Local-energy lower bounds in the ¹S sector of (μ⁻, μ⁻, π⁺)

Particles 1 and 2 are muons of mass 1, and 3 is a pion of mass 1.321, idealized as nonrelativistic point charges in continuous space. With ħ, e and the muon's mass set to 1,
H = p₁²/2 + p₂²/2 + p₃²/2.642 − 1/r₁ − 1/r₂ + 1/r₁₂,
where r₁ and r₂ are measured from particle 3 and p₃ = −p₁ − p₂.
The ¹S sector has L = 0, even parity and symmetry in the positions of 1 and 2. Its continuum starts at E∞ = −0.28457561…, the 1s energy of (μ⁻, π⁺), whose reduced mass is about 0.5692. Bound the bottom E₁ of its spectrum from below without knowing any higher level, with gaps relative to |E∞|.

Bounds and the final range are rounded outwards (lower ends down, upper ends up). Gaps come from the printed numbers.

Barta's inequality. Take φ = exp(−S), which needn't be normalizable. Writing ψ = φf gives ⟨H⟩ = ∫ |φ|² Σᵢ|∇ᵢf|²/(2mᵢ) + ⟨Hφ/φ⟩, so E₁ is at least the infimum of the local energy Hφ/φ = V + Σᵢ(ΔᵢS − |∇ᵢS|²)/(2mᵢ). The poles of the potential V cancel if S's slope in each distance is exactly that pair's reduced mass times its attraction, here (1321/2321) × 1 and −0.5 × 1. That gives S₀ ≈ 0.569151r₁ + 0.569151r₂ − 0.5r₁₂ and, with θᵢ the angle at particle i,
Hφ/φ ≈ −0.8192 + 0.2846 cos θ₁ + 0.2846 cos θ₂ − 0.2452 cos θ₃.
This is least on a straight line, since a stationary triangle would need all three cosines' coefficients to share a strict sign. With particle 1, 2 or 3 in the middle it is −1.0644, −1.0644 or −0.0048, so E₁ ≥ −1.065. Dropping the repulsion and p₃² gives −1, which is better. From above, 154 Hylleraas terms give E₁ ≤ −0.29769.

Cubic corrections. Take S = S₀ + P/(ℓ² + r₁² + r₂²) with ℓ = 4, where the cubic P leaves those slopes unchanged wherever two particles meet. Hφ/φ is concave in P, so the best P solves a convex problem. Its terms were dropped one at a time, always the one least missed on a sample of triangles. The table admits them in the reverse order, and gives the best bound so far:
term added | E₁ ≥ | gap/|E∞|
r₁₂² | −1.065 | 2.7
(r₁ + r₂)(r₁r₂ − r₁₂²) | −0.791 | 1.7
(r₁³ + r₂³) | −0.676 | 1.3
r₁₂³ | −0.664 | 1.3
[r₁r₂(r₁ + r₂ − r₁₂) + r₁₂(r₁² + r₂²)/2] | −0.545 | 0.87
(r₁² + r₂²) | −0.512 | 0.75
With all the terms, ℓ = 0.7 gives −0.662, ℓ = 2 gives −0.572, ℓ = 9 gives −0.589 and ℓ = 20 gives −0.773.

Certificates. Clearing denominators turns Hφ/φ − E into a polynomial of degree 11, and its Bernstein coefficients are checked to be nonnegative on boxes of size and shape that cover all triangles, however large. With P's coefficients rounded, which can cost a little,
P = 1.6r₁₂² − 0.21(r₁ + r₂)(r₁r₂ − r₁₂²) proves E₁ ≥ −0.793;
P = 1.5r₁₂² − 0.52(r₁³ + r₂³) − 0.38r₁₂³ − 0.56(r₁ + r₂)(r₁r₂ − r₁₂²) + 0.63[r₁r₂(r₁ + r₂ − r₁₂) + r₁₂(r₁² + r₂²)/2] proves E₁ ≥ −0.555;
P = 1.1(r₁² + r₂²) + 1.2r₁₂² − 0.54(r₁³ + r₂³) − 0.29r₁₂³ − 0.46(r₁ + r₂)(r₁r₂ − r₁₂²) + 0.5[r₁r₂(r₁ + r₂ − r₁₂) + r₁₂(r₁² + r₂²)/2] proves E₁ ≥ −0.516. On a few triangles, the local energy of S₀ compares as follows with that for the last P, whose three parts use the unrounded slopes:
r₁, r₂, r₁₂ | Hφ/φ for S₀ | S's three slopes | V | terms linear in S | quadratic term | Hφ/φ
1, 2, 1 | −1.06 | 0.595, 0.494, −0.284 | −0.50 | 0.92 | −0.86 | −0.44
1, 2, 2 | −0.56 | 0.609, 0.530, −0.162 | −1.00 | 1.30 | −0.56 | −0.26
1, 5, 6 | −0.005 | 0.650, 0.185, −0.0190 | −1.03 | 1.16 | −0.30 | −0.17
2, 3, 4 | −0.31 | 0.545, 0.389, −0.00586 | −0.583 | 0.475 | −0.349 | −0.457
2, 10, 10 | −0.54 | 0.615, −0.0352, 0.0283 | −0.50 | 0.50 | −0.33 | −0.33
3, 4, 5 | −0.42 | 0.429, 0.253, 0.0537 | −0.3833 | 0.1639 | −0.2453 | −0.4647

What holds the cubic bound down at ℓ = 4. The dual optimum (uncertified) is a distribution over the triangles where Hφ/φ is least, here with r₁ ≤ r₂. Each row merges nearby triangles and shows the heaviest:
weight | r₁, r₂, r₁₂
51% | 3.21, 3.21, 5.41
23% | infinitely large, as 1.00 : 1.00 : ≈ 0 (flat)
12% | ≈ 0, 3.12, 3.12 (flat)
11% | 1.50, 1.50, ≈ 0 (flat)
3% | infinitely large, as ≈ 0 : 1.00 : 1.00 (flat)
< 1% | all others

Higher degrees. Take S = S₀ + P/(ℓ² + r₁² + r₂²)ⁿ, with P of degree 2n + 1 and ℓ from a coarse scan:
n | coefficients | ℓ | E₁ ≥ | gap/|E∞| | seconds
1 | 6 | 4 | −0.512 | 0.75 | 0.7
2 | 23 | 4 | −0.3336 | 0.13 | 2
3 | 55 | 4 | −0.30469 | 0.025 | 8
4 | 106 | 4 | −0.29914 | 0.0051 | 40
So −0.29914 ≤ E₁ ≤ −0.29769. The binding energy lies between 0.01311 and 0.01457.